Partition function of an Ising ferromagnet on the Frucht graph

Spins σ = ±1 on sites a to l have H = −ΣJσσ′ over 18 bonds.
J = 1: ab, ag, ah, bc, bh, cd, ci, de, dj, ef, ej, fg, fk, gk, hl, ij, il, kl
Bound ln Z at kT = 2.

Bounds are rounded outwards (lower ones down, upper ones up), and the gaps between them come from the printed numbers.

As a trial state, keep only the tree ah, bh, ci, dj, ej, fk, gk, hl, ij, il, kl. Correlations multiply along it, with t = tanh(1/2) = 0.4621, so the other bonds' J⟨σσ⟩ are: ab via h, t²; ag via hlk, t⁴; bc via hli, t⁴; cd via ij, t³; de via j, t²; ef via jilk, t⁵; fg via k, t². Gibbs–Bogoliubov adds (3t² + t³ + 2t⁴ + t⁵)/T to 12 ln 2 + 11 ln cosh(1/2), so ln Z ≥ 10.064. Retuning the tree's correlations gives 10.475, with dj moving most, to 0.83.

If a random tree contains each bond with probability ρ, then H is the mean of tree models with couplings J/ρ, and convexity bounds ln Z from above. With the two trees
ab, ag, ah, cd, dj, ef, ej, gk, hl, ij, il
ab, bc, bh, cd, ci, de, ej, fg, fk, hl, kl
equally likely, ln Z ≤ 12 ln 2 + 4 ln cosh(1/2) + 7 ln cosh(1) ≤ 11.835. Over all 6,235 spanning trees, ρ is the effective resistance: it runs from about 0.54 on dj to about 0.73 on ef. The unrounded values give 11.668.

Any n sites can hold Σρ ≤ n − 1, and within that limit the best ρ evens out |J|/ρ. The densest part is the whole graph, with Σ|J| = 18 for eleven tree bonds. So ln Z ≤ 12 ln 2 + 11 ln cosh(9/11) ≤ 11.650, whatever the signs.

Splitting Z by the relative signs of some spins merges them into one, which feels the sum of their fields. Each line bounds one branch's ln Z with its own best ρ, after any constant ΣJσσ′/T among the merged spins.
c = j: field b + 2d + e + 2i; 11 ln 2 + 3 ln cosh(1) + 7 ln cosh(6/7) ≤ 11.2331
c = −j: field b − e; 11 ln 2 + 8 ln cosh(3/4) + 2 ln cosh(1/2) ≤ 9.9310
c = j = d: field b + 2e + 2i; 1 + 10 ln 2 + 2 ln cosh(1) + 7 ln cosh(6/7) ≤ 11.107
c = j = −d: field b + 2i; −1 + 10 ln 2 + ln cosh(1) + 7 ln cosh(11/14) + ln cosh(1/2) ≤ 8.455
c = −j = d: field b; 10 ln 2 + 6 ln cosh(3/4) + 3 ln cosh(1/2) ≤ 8.842
c = −j = −d: field b − 2e; 10 ln 2 + ln cosh(1) + 7 ln cosh(11/14) + ln cosh(1/2) ≤ 9.455
c = j = d = a: field 2b + 2e + g + h + 2i; 1 + 9 ln 2 + 8 ln cosh(1) ≤ 10.7086
c = j = d = −a: field 2e − g − h + 2i; 1 + 9 ln 2 + 2 ln cosh(1) + 5 ln cosh(9/10) + ln cosh(1/2) ≤ 10.0252
c = j = −d = a: field 2b + g + h + 2i; −1 + 9 ln 2 + 4 ln cosh(1) + 3 ln cosh(5/6) + ln cosh(1/2) ≤ 8.0332
c = j = −d = −a: field −g − h + 2i; −1 + 9 ln 2 + ln cosh(1) + 5 ln cosh(4/5) + 2 ln cosh(1/2) ≤ 7.3662
c = −j = d = a: field 2b + g + h; 9 ln 2 + 2 ln cosh(1) + 4 ln cosh(3/4) + 2 ln cosh(1/2) ≤ 8.3792
c = −j = d = −a: field −g − h; 9 ln 2 + 2 ln cosh(3/4) + 3 ln cosh(2/3) + 3 ln cosh(1/2) ≤ 7.7377
c = −j = −d = a: field 2b − 2e + g + h; 9 ln 2 + 3 ln cosh(1) + 4 ln cosh(7/8) + ln cosh(1/2) ≤ 9.0281
c = −j = −d = −a: field −2e − g − h; 9 ln 2 + ln cosh(1) + 3 ln cosh(5/6) + 2 ln cosh(3/4) + 2 ln cosh(1/2) ≤ 8.3685
The table sums Z over these branches and those of further splits, giving each its own retuned tree for the lower bound. The spins are picked greedily for the upper bound, in an untimed search. Gaps are relative to ln Z − 12 ln 2, which by enumeration is 2.628.
spins merged | ln Z ≥ | ln Z ≤ | gap | time
cj | 10.554 | 11.474 | 35% | 0.09 s
cjd | 10.593 | 11.419 | 31% | 0.2 s
cjda | 10.749 | 11.422 | 26% | 0.3 s
cjdaf | 10.848 | 11.256 | 16% | 0.5 s
cjdafl | 10.934 | 11.002 | 2.6% | 0.3 s
cjdaflb | 10.940 | 10.974 | 1.3% | 0.5 s
cjdaflbg | 10.945 | 10.946 | 0.038% | 0.2 s

Of three rings of 3 bonds, none is frustrated; of one ring of 4 bonds, none is frustrated. Enumeration gives the levels −18 (×2), −12 (×32), −10 (×64), −8 (×110), … and ln Z = 10.946. Bethe's choice ρ = 1 gives 10.480, which the bounds already show to be too low. At other temperatures, without branching, ln Z is bounded as follows.
T | tree ≥ | exact | reweighted ≤
8 | 8.41 | 8.46 | 8.55
4 | 8.72 | 8.93 | 9.22
1 | 18.72 | 18.75 | 19.11
1/2 | 36.69 | 36.69 | 36.71